A moment bootstrap for the Hubbard model on the distorted diamond chain at n = 1/3

Spin-½ electrons move on an infinite one-dimensional lattice with sites A, B and C in each cell. Each cell's bonds, with the far end's cell offset in brackets, are of two types:
  α (strong sides): A–B, C–A(1), with t = 1
  β (weak sides): A–C, B–A(1), with t = 0.7
Coordination numbers are 4 for A, and 2 for B and C.

  H = −Σ_bonds t T_ij + Σ_sites U d_i,

with T_ij = Σ_σ (c†_iσ c_jσ + h.c.), n_i = n_i↑ + n_i↓ and d_i = n_i↑ n_i↓. Here U = 3. There are n = 1/3 electrons per site, or 1 per cell, and e is the ground-state energy per site. Which families of operators raise the lower bound on e most?

Bounds on e are rounded outwards (lower ones down, upper ones up). Gaps and percentages come from the rounded bounds.

For any operators O_a, the matrix ⟨O_a† O_b⟩ is positive semidefinite. The expectation values (moments) of a ground state averaged over the symmetries of H obey this. So the least energy of all symmetric moments that do, and that have the given density, is a lower bound, which a sum of squares certifies. Sites are named by position, so B1 is site B of cell 1. The equations of motion
  [c↑(A1), H] = −0.7 [c↑(B0) + c↑(C1)] − [c↑(C0) + c↑(B1)] + 3 n↓(A1) c↑(A1),
  [c↑(B0), H] = −c↑(A0) + 3 n↓(B0) c↑(B0) − 0.7 c↑(A1)
suggest which O to try.

Positive density matrices on single bonds, kept throughout, give e ≥ −0.80139. At that optimum the amplitudes g = ⟨c†_i↑ c_j↑⟩ around site A have Σg² = 4 × 0.177² ≈ 0.125, within Pauli's limit ⟨n↑⟩(1 − ⟨n↑⟩) = 0.24998 × 0.75002 ≈ 0.187. Operators are taken from windows: those of radius 0 to 2, counted in bonds, around the sites A0 C0 hold 2, 6 and 9 sites. Taking as O every c_i and c†_i in the largest window gives −0.74543. That optimum has Σg² = 2 × 0.169² + 2 × 0.158² ≈ 0.107. The site is empty, spin up, spin down or doubly occupied with probabilities 0.500, 0.250, 0.250 and 0, for which Cauchy–Schwarz allows 0.250(√0.500 + √0)² ≈ 0.125. Adding b_iσ = (2n_i,−σ − 1)c_iσ gives −0.71239. With windows of radius 0, 1 and 2 this bound is −0.80139, −0.74876 and −0.71239.

Upper bounds come from trial states. Uncorrelated sites, filled at random so as to minimize just the on-site terms, have energy 0. A Hartree–Fock state in a doubled cell (local spins up to 0.10, hardly any net spin) gives e ≤ −0.63412. Matrix-product states of bond dimension 16, 40 and 100 give e ≤ −0.66064, −0.66276 and −0.66312. A gap is the distance from a lower bound to −0.66312, relative to the energy 0.66312 gained over the uncorrelated sites.

Each round now tries every remaining family and keeps the best. One-site operators fill the window of radius 2, and the others that of radius 1, which has 6 bonds. Here a pair i, j is a bond; l is two bonds from i; ñ_i = n_i − 1; S is the spin. Adjoints and all spin components are included. The 4-site ρ is the density matrix of the sites A0 B0 C0 A1. A ground state also has ⟨[H, O]⟩ = 0, which is tried for number-conserving O of low degree whose equation needs no new moments. Each entry is the rise of the rounded lower bound, in percent of the distance 0.04927 from −0.71239 to the upper bound, and 0 stands for anything under 0.05.
family | new moments at first | round 1 | round 2 | round 3 | round 4 | round 5 | round 6
{n_i, n_i², S_i, c†_i c_j} | 155 | 16.4 | 0.7 | 0.1 | 0.1 | 0 | 0
{c_i c_i, c_i c_j} | 55 | 0 | 0 | 0 | 0.6 | 0 | 0
ñ_i c_j | 120 | 34.3 | 1.3 | 0.7 | 0.9 | kept | kept
S_i c_j | 140 | 46.8 | kept | kept | kept | kept | kept
c†_i c_j c_j | 119 | 0.6 | 2.1 | 0.9 | kept | kept | kept
S_i S_j | 25 | 0 | 0 | 0 | 0 | 0 | 0
S_i b_j | 140 | 37.2 | 0.7 | 0.4 | 0.5 | 0.2 | 0.2
c†_i c_l | 63 | 0 | 0 | 0 | 0 | 0 | 0
S_i c_l | 177 | 18.1 | 2.9 | kept | kept | kept | kept
4-site ρ | 482 | 20.8 | 1.4 | 0.7 | 0.6 | 0.4 | kept
⟨[H, O]⟩ = 0 | 0 | 1.2 | 0.1 | 0.1 | 0.2 | 0.3 | 0.2
Once S_i c_j is in, the gain from c†_i c_j c_j grows from 0.6% to 2.1%. Once c†_i c_j c_j is in, the gain from {c_i c_i, c_i c_j} grows from 0% to 0.6%. Most of what S_i b_j offered in round 1 is also supplied by S_i c_j. Most of what ñ_i c_j offered in round 1 is also supplied by S_i c_j.

In the ladder each row adds to those above it. The last columns are some uncertified means at one optimum. Sums and limits use their unrounded values.
added | moments | largest matrix | seconds for this solve alone | lower bound | gap | d_i on A | T_ij on α | T_ij on β | S_i·S_j on α | S_i·S_j on β | Σg² | its Cauchy–Schwarz limit
bonds only | 24 | 4 | <0.1 | −0.80139 | 21% | 0.000 | 0.707 | 0.707 | 0.000 | 0.000 | 0.125 | 0.125
c_i | 37 | 9 | <0.1 | −0.74543 | 12% | 0.000 | 0.675 | 0.633 | −0.003 | −0.006 | 0.107 | 0.125
b_i | 69 | 18 | <0.1 | −0.71239 | 7.4% | 0.003 | 0.657 | 0.596 | −0.018 | −0.041 | 0.098 | 0.142
S_i c_j | 209 | 30 | 0.1 | −0.68935 | 4.0% | 0.021 | 0.658 | 0.605 | −0.034 | −0.036 | 0.100 | 0.169
S_i c_l | 445 | 44 | 0.4 | −0.68790 | 3.7% | 0.022 | 0.658 | 0.607 | −0.039 | −0.041 | 0.100 | 0.170
c†_i c_j c_j | 651 | 56 | 0.6 | −0.68747 | 3.7% | 0.022 | 0.658 | 0.607 | −0.039 | −0.041 | 0.100 | 0.171
ñ_i c_j | 897 | 68 | 0.9 | −0.68702 | 3.6% | 0.023 | 0.658 | 0.607 | −0.038 | −0.040 | 0.100 | 0.171
4-site ρ | 1261 | 68 | 4 | −0.68683 | 3.6% | 0.023 | 0.658 | 0.607 | −0.038 | −0.040 | 0.100 | 0.171
S_i b_j | 1588 | 80 | 5 | −0.68672 | 3.6% | 0.023 | 0.658 | 0.607 | −0.038 | −0.040 | 0.100 | 0.171
all the others at once | 1827 | 80 | 8 | −0.68662 | 3.5% | 0.024 | 0.657 | 0.610 | −0.038 | −0.040 | 0.100 | 0.172

From the bound −0.68672 after round 6, leaving out c_i costs 0.02312; b_i costs 0.00193; S_i c_j costs 0.00162; S_i c_l costs 0.00069; c†_i c_j c_j costs 0.00052; ñ_i c_j costs 0.00034; 4-site ρ costs 0.00020; S_i b_j costs 0.00011.

The gap 0.02350 of the best bound splits among the terms of H by the difference of their uncertified means:
term | coefficient per site | mean in the bound | in the best trial state | part of the gap
d_i on A | 1 | 0.02397 | 0.02531 | 0.0013
d_i on B and C | 2 | 0.00606 | 0.00640 | 0.0007
T_ij on α bonds | −2/3 | 0.65707 | 0.64505 | 0.0080
T_ij on β bonds | −7/15 | 0.61000 | 0.58116 | 0.0135

Result: −0.68662 ≤ e ≤ −0.66312, a gap of 3.5%. The best mean-field energy found, −0.63412, is too high by 0.02900 to 0.05250.